Uncertainty principles compared for a quadratic-plus-quartic potential in three dimensions

(a) A particle in three dimensions has H = −∇² + V with V = r⁴ + r²/2 (ħ²/2m = 1). E₀ is its lowest energy with angular momentum ℓ = 1. Find which inequalities for the kinetic energy T bound E₀, and how well.
(b) As in (a), with ℓ = 3.

Bounds are rounded outwards (lower ones down, upper ones up). Gaps and percentages come from the rounded numbers as printed.

(a) Writing ψ = rYf(r), with Y a spherical harmonic, makes f a radial function in 5 dimensions, with ∇²f = f″ + 4f′/r and weight r⁴.

The radial field r^q has divergence (q + 4)r^(q − 1), so Cauchy–Schwarz gives 4T⟨r^(2q)⟩ ≥ (q + 4)²⟨r^(q − 1)⟩². The power means ⟨r^k⟩^(1/k) grow with k.

Hardy, q = −1. T ≥ (9/4)⟨1/r²⟩, so H ≥ U = r⁴ + r²/2 + 9/(4r²), and
  r²(U − 56/15) = r⁶ + r⁴/2 − 56r²/15 + 9/4 = r²(r² − 7/8)² + (9/4)(r² − 1)² + r²/960 ≥ 0
gives E₀ ≥ 56/15 > 3.733.

Coulomb, q = 0. With s = 1/⟨1/r⟩, T ≥ 4/s², while ⟨r⁴⟩ ≥ s⁴ and ⟨r²⟩ ≥ s². So ⟨H⟩ ≥ F = s⁴ + s²/2 + 4/s², and
  s²(F − 16/3) = s⁶ + s⁴/2 − 16s²/3 + 4 = (s² − 4/3)²(s² + 1/6) + 3(s² − 10/9)² ≥ 0
gives E₀ ≥ 16/3 > 5.333.

Heisenberg, q = 1. With s = √⟨r²⟩, T ≥ 25/(4s²), while ⟨r⁴⟩ ≥ s⁴ and ⟨r²⟩ = s². So ⟨H⟩ ≥ F = s⁴ + s²/2 + 25/(4s²), and
  s²(F − 178/25) = s⁶ + s⁴/2 − 178s²/25 + 25/4 = (s² − 7/5)²(s² + 67/30) + (16/15)(s² − 53/40)² ≥ 0
gives E₀ ≥ 178/25 = 7.12.

Upper bound. The mean energy of any trial state is at least E₀. The state f = e^(−ar²/2) has ⟨rⁿ⁺²⟩/⟨rⁿ⟩ = (n + 5)/(2a), and kinetic energy 5a/2. So ⟨H⟩ = 5a/2 + 35/(4a²) + 5/(4a), which has a minimum near a = 2.00, and a = 2 gives E₀ ≤ 5 + 35/16 + 5/8 = 125/16 < 7.813.

A more flexible state does better. Take f = (1 + 3r²/4)φ with φ = e^(−21r²/16), so that f′/φ = −63r³/32 − 9r/8. Averaging over the normalized φ², ⟨rⁿ⁺²⟩/⟨rⁿ⟩ = 4(n + 5)/21, so ⟨r²⟩ = 20/21, ⟨r⁴⟩ = 80/63, ⟨r⁶⟩ = 320/147 and ⟨r⁸⟩ = 14080/3087. Then
  norm = ⟨9r⁴/16 + 3r²/2 + 1⟩ = 5/7 + 10/7 + 1 = 22/7
  kinetic = ⟨3969r⁶/1024 + 567r⁴/128 + 81r²/64⟩ = 135/16 + 45/8 + 135/112 = 855/56
  potential = ⟨9r⁸/16 + 57r⁶/32 + 7r⁴/4 + r²/2⟩ = 880/343 + 190/49 + 20/9 + 10/21 = 28220/3087
and E₀ ≤ (855/56 + 28220/3087)/(22/7) < 7.767.

So 7.120 ≤ E₀ ≤ 7.767, a gap of 8.3% of the height above the bottom of the well. Numerically (uncertified) E₀ ≈ 7.7592. On the same scale the lower bounds 3.733, 5.333 and 7.120 miss it by 52%, 31% and 8.2%, and the upper bounds 7.813 and 7.767 by 0.69% and 0.10%.

(b) Writing ψ = r³Yf(r), with Y a spherical harmonic, makes f a radial function in 9 dimensions, with ∇²f = f″ + 8f′/r and weight r⁸.

The radial field r^q has divergence (q + 8)r^(q − 1), so Cauchy–Schwarz gives 4T⟨r^(2q)⟩ ≥ (q + 8)²⟨r^(q − 1)⟩².

Hardy, q = −1. T ≥ (49/4)⟨1/r²⟩, so H ≥ U = r⁴ + r²/2 + 49/(4r²), and
  r²(U − 175/16) = r⁶ + r⁴/2 − 175r²/16 + 49/4 = (r² − 7/4)²(r² + 4) ≥ 0
gives E₀ ≥ 175/16 > 10.937.

Coulomb, q = 0. With s = 1/⟨1/r⟩, T ≥ 16/s², while ⟨r⁴⟩ ≥ s⁴ and ⟨r²⟩ ≥ s². So ⟨H⟩ ≥ F = s⁴ + s²/2 + 16/s², and
  s²(F − 207/16) = s⁶ + s⁴/2 − 207s²/16 + 16 = s²(s² − 7/4)² + 4(s² − 2)² ≥ 0
gives E₀ ≥ 207/16 > 12.937.

Heisenberg, q = 1. With s = √⟨r²⟩, T ≥ 81/(4s²), while ⟨r⁴⟩ ≥ s⁴ and ⟨r²⟩ = s². So ⟨H⟩ ≥ F = s⁴ + s²/2 + 81/(4s²), and
  s²(F − 15) = s⁶ + s⁴/2 − 15s² + 81/4 = (s² − 2)²(s² + 7/2) + (s² − 5/2)² ≥ 0
gives E₀ ≥ 15.

Upper bound. The state f = e^(−ar²/2) has ⟨rⁿ⁺²⟩/⟨rⁿ⟩ = (n + 9)/(2a), and kinetic energy 9a/2. So ⟨H⟩ = 9a/2 + 99/(4a²) + 9/(4a), which has a minimum near a = 2.30, and a = 7/3 gives E₀ ≤ 21/2 + 891/196 + 27/28 = 1569/98 < 16.011.

A more flexible state does better. Take f = (1 + 4r²/3)φ with φ = e^(−3r²/2), so that f′/φ = −4r³ − r/3. Averaging over the normalized φ², ⟨rⁿ⁺²⟩/⟨rⁿ⟩ = (n + 9)/6, so ⟨r²⟩ = 3/2, ⟨r⁴⟩ = 11/4, ⟨r⁶⟩ = 143/24 and ⟨r⁸⟩ = 715/48. Then
  norm = ⟨16r⁴/9 + 8r²/3 + 1⟩ = 44/9 + 4 + 1 = 89/9
  kinetic = ⟨16r⁶ + 8r⁴/3 + r²/9⟩ = 286/3 + 22/3 + 1/6 = 617/6
  potential = ⟨16r⁸/9 + 32r⁶/9 + 7r⁴/3 + r²/2⟩ = 715/27 + 572/27 + 77/12 + 3/4 = 329/6
and E₀ ≤ (617/6 + 329/6)/(89/9) = 1419/89 < 15.944.

So 15.000 ≤ E₀ ≤ 15.944, a gap of 5.9% of the height above the bottom of the well. Numerically (uncertified) E₀ ≈ 15.9306. On the same scale the lower bounds 10.937, 12.937 and 15.000 miss it by 31%, 19% and 5.8%, and the upper bounds 16.011 and 15.944 by 0.50% and 0.084%.